Exactly solvable pieces for the spin-1/2 Heisenberg model on a 1/6-depleted triangular lattice, J = (1/2, −1, 1)

Spins 1/2 sit on an infinite triangular lattice with 1/6 of its sites removed. Its 2D cell has ten sites (A, B1 to B6, C1 to C3), and C2(1,−1) is C2 shifted by (1,−1) cells. Each cell's 24 bonds form three symmetry classes:
class 1, J₁ = 1/2: A–B1, A–B2, A–B3, A–B4, A–B5, A–B6 (making six-arm stars)
class 2, J₂ = −1: B1–B3, B1–B5, B2–B4, B2–B5, B3–B6, B4–B6 (making hexagons)
class 3, J₃ = 1: B1–C1, B1–C2, B2–C2(1,−1), B2–C3(0,−1), B3–C2, B3–C3, B4–C1(1,0), B4–C2(1,−1), B5–C1, B5–C3(0,−1), B6–C1(1,0), B6–C3 (making a connected net)
H = Σ J Sᵢ·Sⱼ counts each bond once, with ħ = 1. Bound the ground-state energy per site, e.

Decimal bounds are rounded outwards (lower ones down, upper ones up). Gaps and percentages come from the printed numbers.

Let cₖ be the mean of ⟨S·S⟩ over class k. The classes have 3/5, 3/5 and 6/5 bonds per site, so e = (3/10)c₁ − (3/5)c₂ + (6/5)c₃. An operator inequality on a small piece, averaged over its symmetry copies, constrains c₁, c₂ and c₃ in any state. Minimizing e under such constraints gives a lower bound. A piece's sites are numbered as listed, and a sum of spins shares its letter with its quantum number.

Single bonds allow −3/4 ≤ c₁, c₂, c₃ ≤ 1/4, so e ≥ −51/40, with the optimum c = (−3/4, 1/4, −3/4).

Stars.
(a) On the four-arm star {C1, B1, B5, B4(−1,0), B6(−1,0)}, K = S₂+S₃+S₄+S₅ and T = S₁+K give S₁·K = (1/2)T(T+1) − (1/2)K(K+1) − 3/8, with minimum −3/2 at (K, T) = (2, 3/2) (next −1 at (1, 1/2), then 0 at (0, 1/2)). Its four bonds of class 3 give 4c₃ ≥ −3/2, which the last optimum's −3 violates.
(b) On the six-arm star {A, B1, B2, B3, B4, B5, B6}, K = S₂+…+S₇ and T = S₁+K give S₁·K = (1/2)T(T+1) − (1/2)K(K+1) − 3/8, with minimum −2 at (K, T) = (3, 5/2) (next −3/2 at (2, 3/2), then −1 at (1, 1/2)). Its six bonds of class 1 give 6c₁ ≥ −2, which the last optimum's −9/2 violates.
By c₂ ≤ 1/4, (a) and (b), e = (3/5)(−c₂) + (3/10)(4c₃) + (1/20)(6c₁) ≥ −3/20 − 9/20 − 1/10 = −7/10, now at c = (−1/3, 1/4, −3/8).

Simplices.
(c) On the triangle {A, B1, B3}, T = S₁+S₂+S₃ gives S₁·S₂ + S₁·S₃ + S₂·S₃ = (1/2)T(T+1) − 9/8, with minimum −3/4 at T = 1/2 (next 3/4 at 3/2). Its bonds 1–2, 1–3 (class 1) and 2–3 (class 2) give 2c₁ + c₂ ≥ −3/4, which the last optimum's −5/12 satisfies.
They gain nothing, as c = (−1/3, 1/4, −3/8) still satisfies both inequalities kept for these pieces. The other is c₂ + 2c₃ ≥ −3/4, from equal weights on the triangle {B1, B5, C1}.

Complete multipartite pieces.
(d) On the square {A, C1, B1, B5} (opposite corners first), K = S₁+S₂, L = S₃+S₄ and T = K+L give K·L = (1/2)T(T+1) − (1/2)L(L+1) − (1/2)K(K+1), with minimum −2 at (K, L, T) = (1, 1, 0) (next −1 at (1, 1, 1)). Its bonds 1–3, 1–4 (class 1) and 2–3, 2–4 (class 3) give 2c₁ + 2c₃ ≥ −2, which the last optimum's −17/12 satisfies.
They gain nothing, as c = (−1/3, 1/4, −3/8) still satisfies both inequalities kept for these pieces. The other is 2c₁ + 2c₂ ≥ −2, from equal weights on the square {A, B1, B3, B5} (opposite corners first).

Pieces with weighted inner bonds gain nothing, as c = (−1/3, 1/4, −3/8) still satisfies all 51 inequalities kept for these pieces, which aren't listed here.

Trial states give upper bounds.
Put B1, B2, B3, B4, B5 and B6 down and A, C1, C2 and C3 up in every cell. Then 6 of 6, 0 of 6 and 12 of 12 bonds are antiparallel, so c = (−1/4, 1/4, −1/4) and e ≤ −21/40 = −0.525.
On each antiparallel bond, with i up and j down, now apply exp(−2iθ SˣᵢSʸⱼ), and write s = sin θ, u = cos θ. These gates commute, and a partner of spin S shortens a site's mean spin by u^(2S). Summing 2S over a site's partners gives m = 6 (A), 3 (B1, B2, B3, B4, B5, B6) and 4 (C1, C2, C3). With g = uᵐ⁻¹, a gated bond's ⟨S·S⟩ is multiplied by gᵢgⱼ + s(gᵢ + gⱼ), and any other's by u^(2S) for each partner that its ends don't share:
  c₁ = −(1/4)u⁷ − (1/4)su² − (1/4)su⁵
  c₂ = (1/4)u²
  c₃ = −(1/4)u⁵ − (1/4)su² − (1/4)su³
At s = 0.26, c ≈ (−0.3109, 0.2331, −0.3290) and e ≤ −0.6279.

Each row keeps the pieces above it, except in the last column. Gaps run from the exact fractions above to the −0.6279 of the gated state, relative to its magnitude.
pieces added | inequalities kept for these pieces (the strongest for each left side) | e ≥ | gap | e ≥ from these and single bonds
single bonds | 6 | −1.2750 | 103% | −1.2750
stars | 14 | −0.7000 | 11% | −0.7000
simplices | 2 | −0.7000 | 11% | −0.9000
complete multipartite pieces | 2 | −0.7000 | 11% | −1.1250
pieces with weighted inner bonds | 51 | −0.7000 | 11% | −0.7000
The last column also rests on:
  2c₂ + 8c₃ ≥ −5/2, from weights 2 (1–2, 1–3, 1–4, 1–5) and 1 (2–3, 4–5) on the bow tie {C1, B1, B5, B4(−1,0), B6(−1,0)}
  12c₁ + 3c₂ ≥ −13/4, from weights 2 (1–2, 1–3, 1–4, 1–5, 1–6, 1–7) and 1 (2–3, 4–5, 6–7) on the three-triangle windmill {A, B1, B5, B2, B4, B3, B6}
  for simplices, e = (27/20)(−c₂) + (3/20)(2c₁ + c₂) + (3/5)(c₂ + 2c₃) ≥ −27/80 − 9/80 − 9/20 = −9/10
  for complete multipartite pieces, e = (3/5)(−c₂) + (9/10)c₃ + (3/20)(2c₁ + 2c₃) ≥ −3/20 − 27/40 − 3/10 = −9/8
  for pieces with weighted inner bonds, e = (39/40)(−c₂) + (3/20)(2c₂ + 8c₃) + (1/40)(12c₁ + 3c₂) ≥ −39/160 − 3/8 − 13/160 = −7/10
Of the inequalities kept in all rows together, 61 aren't printed above, as no bound in the table needs them.

So −0.7000 ≤ e ≤ −0.6279. The gated state leaves slack 0.0169 in c₂ ≤ 1/4, 0.1840 in (a) and 0.1346 in (b). Multiplied by 3/5, 3/10 and 1/20, that is 14%, 77% and 9% of the gap of 0.0721. With e ≤ −0.6279, single bonds and the lettered inequalities force −0.334 ≤ c₁ ≤ −0.093; c₂ ≥ 0.129; −0.375 ≤ c₃ ≤ −0.314. Separable pairs have c₃ ≥ −1/4, so there are entangled bonds in class 3.